Casimir bounds for spins 5/2 on a pair of butterflies sharing a wing tip

All 7 sites have spin s = 5/2. H = Σ J Sᵢ·Sⱼ over 10 bonds:
J = 2 on 1–3, 1–4, 2–3, 2–4, 4–5, 4–6, 5–7, 6–7
J = 1 on 1–2, 5–6
Bound E₀, the lowest of its 279,936 energies, by splitting H into solvable pieces.

Bounds are rounded outwards (lower ones down, upper ones up). Gaps, the slack and its shares come from the printed numbers.

If H is a sum of pieces, E₀ is at least the sum of their lowest eigenvalues. S(A) sums the spins on the sites A, so S(A)² = Σ s(s+1) + 2Σ Sᵢ·Sⱼ. Two such spins of sizes a and b, coupled to c (written a ⊗ b → c), have S(A)·S(B) = [c(c+1) − a(a+1) − b(b+1)]/2. Images are under the 8 symmetries generated by (5 6), (1 2) and (1 5)(2 6)(3 7).

Minimizing each bond, E₀ ≥ −2×(5/2)×(5/2 + 1) − 8×2×(5/2)×(5/2 + 1) = −157.5. That would need S₄·S(1,2,5,6) = −4×8.75 = −35, below its minimum −27.5.

A star is a site with some of its neighbours. A linear program shares the couplings among stars:
  1.5 S₄·S(1,2,5,6) ≥ −1.5×(5/2)×(10 + 1) = −41.25
  0.5 S₁·S(2,3,4) ≥ −0.5×(5/2)×(15/2 + 1) = −10.625; likewise S₂·S(1,3,4), S₅·S(4,6,7) and S₆·S(4,5,7)
  1.5 S₃·S(1,2) ≥ −1.5×(5/2)×(5 + 1) = −22.5; likewise S₇·S(5,6)
Pairs in several pieces get their full J: 2×0.5 = 1 on 1–2; 1.5 + 0.5 = 2 on 1–3, 1–4 (and pairs equivalent by symmetry). So E₀ ≥ −41.25 − 4×10.625 − 2×22.5 = −128.75. No weights do better: ⟨Sᵢ·Sⱼ⟩ = −6.875 on 1–2, 1–4, 2–4, 4–5, 4–6, 5–6; −7.5 on 1–3, 2–3, 5–7, 6–7 obeys all such inequalities at this energy. But it makes S(1,2,3)² = 26.25 + 2×(−6.875 − 2×7.5) = −17.5, below its minimum 0.75.

Adding triangles:
  2 S₄·S(1,2,5,6) ≥ −2×(5/2)×(10 + 1) = −55
  0.5 S(1,2,3)² ≥ 0.5×(1/2)×(3/2) = 0.375; likewise S(5,6,7)²
  S₃·S(1,2) ≥ −(5/2)×(5 + 1) = −15; likewise S₇·S(5,6)
Pairs in several pieces get their full J: 2×1 = 2 on 1–3 (and pairs equivalent by symmetry). Subtract the squares' s(s+1) terms, 3×8.75 = 26.25. So E₀ ≥ −55 + 2×0.375 − 2×15 − 26.25 = −110.5. Bicliques such as S(1,2)·S(3,4) gain nothing.

S(A)², S(B)² and S(A)·S(B) commute, so mixed pieces are solvable too, bonded or not:
  2 S₄·S(1,2,5,6) ≥ −2×(5/2)×(10 + 1) = −55
  2 S₃·S(1,2) + 0.5 S(1,2)² is least at 5/2 ⊗ 5 → 5/2: 2×(−15) + 0.5×30 = −15 [2 images]
Subtract the squares' s(s+1) terms, 2×8.75 = 17.5. So E₀ ≥ −55 − 2×15 − 17.5 = −102.5.

Any state's mean energy bounds E₀ from above. A collinear state with 3, 4, 7 down frustrates 1–2, 5–6 and gives −8×12.5 + 2×6.25 = −87.5. In a coupled state Sᵢ acts as gᵢS(A) (projection theorem), with g = 1 at first. Joining A to B adds the energy K times the product S(A)·S(B), where K = Σ J gᵢgⱼ over the bonds between them:
  Align S(1,2) to 5: g = 1/2, inner bonds 1×6.25 = 6.25.
  Align S(5,6) to 5: g = 1/2, inner bonds 1×6.25 = 6.25.
  S(5,6) with S₇, 5 ⊗ 5/2 → 5/2: product (8.75 − 30 − 8.75)/2 = −15, K = 2×2×(1/2) = 2, energy −30; g scales by (30 − 15)/8.75 = 12/7 and −5/7.
  S(1,2) with S₃, 5 ⊗ 5/2 → 5/2: product (8.75 − 30 − 8.75)/2 = −15, K = 2×2×(1/2) = 2, energy −30; g scales by (30 − 15)/8.75 = 12/7 and −5/7.
  S(1,2,3) with S(5,6,7), 5/2 ⊗ 5/2 → 5: product (30 − 8.75 − 8.75)/2 = 6.25, K = 0, energy 0; g scales by 1/2 and 1/2.
  S(1,2,3,5,6,7) with S₄, 5 ⊗ 5/2 → 5/2: product (8.75 − 30 − 8.75)/2 = −15, K = 4×2×(3/7) = 24/7, energy −360/7.
So E₀ ≤ 2×6.25 − 2×30 − 360/7 = −1385/14, with S = 5/2.

method | certified E₀ | relative gap to −100.646
10 bonds | ≥ −157.50 | 56%
+ 29 stars | ≥ −128.75 | 28%
+ 4 triangles | ≥ −110.50 | 9.8%
+ 2 bicliques | ≥ −110.50 | 9.8%
3 pieces as above | ≥ −102.50 | 1.8%
SDP, ⟨O†O⟩ ≥ 0 for O linear in the spins (7 moments, <0.1 s) | ≥ −122.51 | 22%
SDP, O quadratic (61 moments, <0.1 s) | ≥ −100.703 | 0.057%
collinear | ≤ −87.50 | 13%
coupled | ≤ −98.92 | 1.7%
matrix-product state (27 multiplets kept, S = 5/2, 1 s) | ≤ −100.646 | 0

Uncertified ⟨Sᵢ·Sⱼ⟩, averaged over images, in the matrix-product state (coupled state in brackets): 6.25 (6.25) on 1–2, −7.40 (−7.50) on 1–3, −6.74 (−6.43) on 1–4. The last split's slack, −100.646 + 102.5 = 1.854, divides among its pieces by how far their means in that state (from unrounded correlations) exceed their minima:
piece | mean | minimum | share with images
2 S₄·S(1,2,5,6) | −53.95 | −55 | 57%
2 S₃·S(1,2) + 0.5 S(1,2)² | −14.597 | −15 | 43%